Frustrated array of π junctions on the hexagonal close-packed lattice: moment bootstrap

On the infinite hexagonal close-packed lattice, each site has a phase θ and an integer charge n = −i∂/∂θ. A site has 6 in-plane bonds and 6 interlayer bonds. With θ_ij = θ_i − θ_j,
H = ½ Σ n_i² + ¼ Σ_in-plane cos θ_ij + ¼ Σ_interlayer cos θ_ij.
Bound the ground-state energy per site, e.

Bounds and proved ranges are rounded outwards (lower ends down, upper ends up). Gaps come from the rounded bounds.

A first lower bound is an uncertainty relation. Let C + iS = −¼ Σ_in-plane exp i(θ − θ_j) − ¼ Σ_interlayer exp i(θ − θ_j) around a site, so that C² + S² ≤ 9. For A = n − i(1/3)S, A†A ≥ 0 reads n² ≥ (1/3)C − (1/9)S². A site's energy is at least ½n² − ½C ≥ (1/18)C² − (1/3)C − 1/2, so e ≥ −1.

Trial states give the upper bounds −0.0748 from a mean-field product with |⟨exp iθ⟩| = 0.68; −0.0832 from a product of clusters of 4 sites.

The bootstrap works with the moments of a large periodic lattice's ground state, which stays a ground state when averaged over the space group, complex conjugation, the global phase and (θ, n) → (−θ, −n). Let 1 be a neighbour of site 0 across an in-plane bond and 2 be a neighbour across an interlayer bond, with a prime for another such neighbour, and average over the choices. Products are Weyl-ordered. Then
e = ½⟨n²⟩ + ¾⟨cos(θ₀ − θ₁)⟩ + ¾⟨cos(θ₀ − θ₂)⟩.
Minimizing this under constraints that the ground state obeys gives a lower bound. For any operators O, the matrix ⟨O†O′⟩ is positive (positivity), and ⟨[H, O]⟩ = 0 (stationarity). As no O can lower the energy, the matrix G(O, O′) = ½⟨O†[H, O′] + O′†[H, O]⟩ is positive too (stability). For example,
⟨[H, n₀ exp i(θ₀ − θ₁)]⟩ = 1/8 + (5/8)⟨cos(θ₁ − θ₁′)⟩ + ¾⟨cos(θ₁ − θ₂)⟩ − ⟨n₀n₁ cos(θ₀ − θ₁)⟩ + ⟨n₀² cos(θ₀ − θ₁)⟩ − (1/8)⟨cos(2θ₀ − 2θ₁)⟩ − (5/8)⟨cos(2θ₀ − θ₁ − θ₁′)⟩ − ¾⟨cos(2θ₀ − θ₁ − θ₂)⟩ = 0
⟨[H, n₀ exp i(θ₀ − θ₂)]⟩ = 1/8 + ¾⟨cos(θ₁ − θ₂)⟩ + (5/8)⟨cos(θ₂ − θ₂′)⟩ − ⟨n₀n₂ cos(θ₀ − θ₂)⟩ + ⟨n₀² cos(θ₀ − θ₂)⟩ − (1/8)⟨cos(2θ₀ − 2θ₂)⟩ − ¾⟨cos(2θ₀ − θ₁ − θ₂)⟩ − (5/8)⟨cos(2θ₀ − θ₂ − θ₂′)⟩ = 0
G(n, n) = −¾⟨cos(θ₀ − θ₁)⟩ − ¾⟨cos(θ₀ − θ₂)⟩
G(exp(iθ), exp(iθ)) = 1/2
G(n exp(iθ), n exp(iθ)) = 1/8 + (3/2)⟨n²⟩ − ¾⟨cos(θ₀ − θ₁)⟩ − ¾⟨cos(θ₀ − θ₂)⟩
G(exp(iθ), n exp(iθ)) = 1/4 + ⟨n²⟩

The first rung is positivity for the operators 1, n₀, and n_j and exp ±iθ_0j for the 12 neighbours j of site 0. Later rungs add stationarity and stability, which grow with the moments in use, and these groups of operators (not counting any that the first rung has):
phases (13 operators): exp iθ within one step
doubles (24 operators): exp 2iθ_ij on bonds at site 0
kicks (74 operators): exp iθ_i times 1, n_i, n_j or exp iθ_ij on the same bonds
currents (48 operators): n_i exp ±iθ_ij there
Each dual certificate is checked in interval arithmetic. Its residual is controlled by a priori bounds from ⟨n²⟩ ≤ 3.1, which holds because e is at most the energy of n = 0.

Each row keeps the earlier constraints. Where there was a choice, the first column shows the gap that each candidate would leave, and the best was taken. Gaps to −0.0832 are relative to the best trial state's gain over the state n = 0, which is 0.0832.
gap if added | added | moments | largest matrix | e ≥ | gap | seconds (other candidates excluded)
– | first rung | 29 | 38 | −0.2836 | 241% | 0.02
phases 241%, doubles 241%, kicks 130%, currents 131%, stationarity 241%, stability 241% | kicks | 112 | 74 | −0.1913 | 130% | 0.1
phases 130%, doubles 130%, currents 130%, stationarity 129%, stability 130% | stationarity | 112 | 74 | −0.1902 | 129% | 0.1
phases 129%, doubles 129%, currents 126%, stability 126% | currents | 150 | 86 | −0.1878 | 126% | 0.2
phases 126%, doubles 124%, stability 120% | stability | 841 | 86 | −0.1828 | 120% | 6
phases 120%, doubles 118% | doubles | 1179 | 110 | −0.1813 | 118% | 10
– | phases | 1179 | 110 | −0.1813 | 118% | 12
The last rung has 106 stationarity equations. Its gap is 124% without stability, 123% without currents, 123% without stationarity, 120% without kicks, 120% without doubles and still 118% without phases.

Some optimal moments of the first and last rungs follow. They are uncertified, and quantities at an optimum use their unrounded values. Extremizing a moment on the last rung, with the energy held below the best trial state's, proves a range for it. A dash marks a first-rung moment that isn't in e, or a range that wasn't calculated.
moment | first rung | last rung | proved range
⟨n²⟩ | 0.16 | 0.24 | 0.06 to 0.53
⟨cos(θ₀ − θ₁)⟩ | −0.24 | −0.20 | −0.32 to 0.10
⟨cos(θ₀ − θ₂)⟩ | −0.24 | −0.20 | −0.38 to 0.03
⟨n₀n₁⟩ | – | −0.020 | –
⟨cos(2θ₀ − 2θ₁)⟩ | – | 0.070 | –
At the last optimum, G(exp(iθ), n exp(iθ))² ≤ G(exp(iθ), exp(iθ)) G(n exp(iθ), n exp(iθ)) reads 0.492² ≤ 0.500 × 0.790. In all, −0.1813 ≤ e ≤ −0.0832. Fitted to the last rung's moments, the operator A ≈ n₀ + 0.19i Σ_in-plane sin θ_0j + 0.2i Σ_interlayer sin θ_0j − 0.009i Σ_in-plane sin 2θ_0j − 0.0075i Σ_interlayer sin 2θ_0j has ⟨A†A⟩ = 0.000013 before rounding, against 0.24 for its first term alone, so its square is a nearly tight constraint.

With kicks, stationarity, currents, stability and doubles added, at other Josephson couplings:
factor | e ≥ | trial state's e | ⟨n²⟩
1/4 | −0.014 | −0.002 | 0.012 to 0.086
1/2 | −0.055 | −0.009 | 0.02 to 0.28
2 | −0.51 | −0.37 | 0.20 to 0.72
4 | −1.27 | −1.07 | 0.46 to 0.99